A sum of squares for the XXZ model on a triangle

Each site has a spin ½ with Pauli matrices X, Y, Z, and a string is a product of these. Enclose the lowest eigenvalue E₀ of
  (a) H = X₁X₂ + Y₁Y₂ + 2X₁X₃ + 2Y₁Y₃ + X₂X₃ + Y₂Y₃ + Z₁Z₂ + Z₁Z₃ + Z₂Z₃
  (b) H = 2X₁X₂ + 2Y₁Y₂ + 2X₁X₃ + 2Y₁Y₃ + 2X₂X₃ + 2Y₂Y₃ + 3Z₁Z₂ + 3Z₁Z₃ + 3Z₂Z₃

(a) Giving each term its own lowest eigenvalue, E₀ ≥ −11. The aim is to write the energy as a constant plus squares A†A, whose means cannot be negative. H is unchanged by the site permutation (1 3). Average the ground state over the group that this generates, and write ≃ between operators that then have equal means. Then H ≃ 2X₁X₂ + 2Y₁Y₂ + 2X₁X₃ + 2Y₁Y₃ + 2Z₁Z₂ + Z₁Z₃. In A†A, two strings with real coefficients leave a cross term only if they commute, and a relative factor i reverses that. Take
  A₁ = Y₁Y₂ + Y₁Y₃ + Y₂Y₃ − Z₁Z₂ − Z₁Z₃ − Z₂Z₃
    A₁² = 6 + 2Y₂Y₃ + 2Y₁Y₃ + 2X₁X₂ + 2Y₁Y₂ + 2X₁X₃ + 2X₂X₃ + 2Z₂Z₃ + 2Z₁Z₃ + 2Z₁Z₂ ≃ 6 + 4Y₁Y₂ + 2Y₁Y₃ + 4X₁X₂ + 2X₁X₃ + 4Z₁Z₂ + 2Z₁Z₃
Let W = A₁², and compare it with the energy term by term:
operator | coefficient in W | in 2H
X₁X₂ | 4 | 4
Y₁Y₂ | 4 | 4
X₁X₃ | 2 | 4
Y₁Y₃ | 2 | 4
Z₁Z₂ | 4 | 4
Z₁Z₃ | 2 | 2
1 | 6 | 0
So 2H ≃ W − 6 + 2X₁X₃ + 2Y₁Y₃. As ⟨W⟩ ≥ 0 and no string's mean exceeds 1 in size, E₀ ≥ (−6 − 2 − 2)/2 = −5.

For an upper bound, take the state (unnormalized, with Z = 1 on ↑):
  |↑↓↓⟩ − |↓↓↑⟩ on sites 1, 2 and 3, with ⟨X₁X₂⟩ = ⟨Y₁Y₂⟩ = ⟨Z₁Z₂⟩ = ⟨X₂X₃⟩ = ⟨Y₂Y₃⟩ = ⟨Z₂Z₃⟩ = 0, ⟨X₁X₃⟩ = ⟨Y₁Y₃⟩ = ⟨Z₁Z₃⟩ = −1
This gives ⟨H⟩ = 2·(−1) + 2·(−1) − 1 = −5. The bounds meet, so E₀ = −5.

(b) Term by term, E₀ ≥ −21. H is unchanged by the site permutations (1 2 3) and (1 2). Average the ground state over the group that these generate, and write ≃ between operators that then have equal means. Then H ≃ 6X₁X₂ + 6Y₁Y₂ + 9Z₁Z₂. Take
  A₁ = X₂X₃ − Y₂Y₃ − iZ₁Y₂X₃ − iZ₁X₂Y₃
    A₁†A₁ = 4 + 4Z₂Z₃ + 4Z₁Z₂ + 4Z₁Z₃ ≃ 4 + 12Z₁Z₂
  A₂ = Y₁X₂ + X₁Y₂ + Y₁X₃ + Y₂X₃ + X₁Y₃ + X₂Y₃
    A₂² = 6 + 2Z₁Z₂ + 2X₂X₃ + 2Y₁Y₃ + 2X₁X₃ + 2Y₂Y₃ + 2Y₁Y₂ + 2Z₁Z₃ + 2Z₂Z₃ + 2X₁X₂ ≃ 6 + 6Z₁Z₂ + 6X₁X₂ + 6Y₁Y₂
Let W = A₁†A₁ + 4A₂²:
operator | in W | in 4H
X₁X₂ | 4·6 = 24 | 24
Y₁Y₂ | 4·6 = 24 | 24
Z₁Z₂ | 12 + 4·6 = 36 | 36
1 | 4 + 4·6 = 28 | 0
So 4H ≃ W − 28. As ⟨W⟩ ≥ 0, E₀ ≥ −7.

For an upper bound, take the state:
  |↑↓↓⟩ − |↓↓↑⟩ on sites 1, 2 and 3, with ⟨X₁X₂⟩ = ⟨Y₁Y₂⟩ = ⟨Z₁Z₂⟩ = ⟨X₂X₃⟩ = ⟨Y₂Y₃⟩ = ⟨Z₂Z₃⟩ = 0, ⟨X₁X₃⟩ = ⟨Y₁Y₃⟩ = ⟨Z₁Z₃⟩ = −1
This gives ⟨H⟩ = 2·(−1) + 2·(−1) + 3·(−1) = −7. The bounds meet, so E₀ = −7.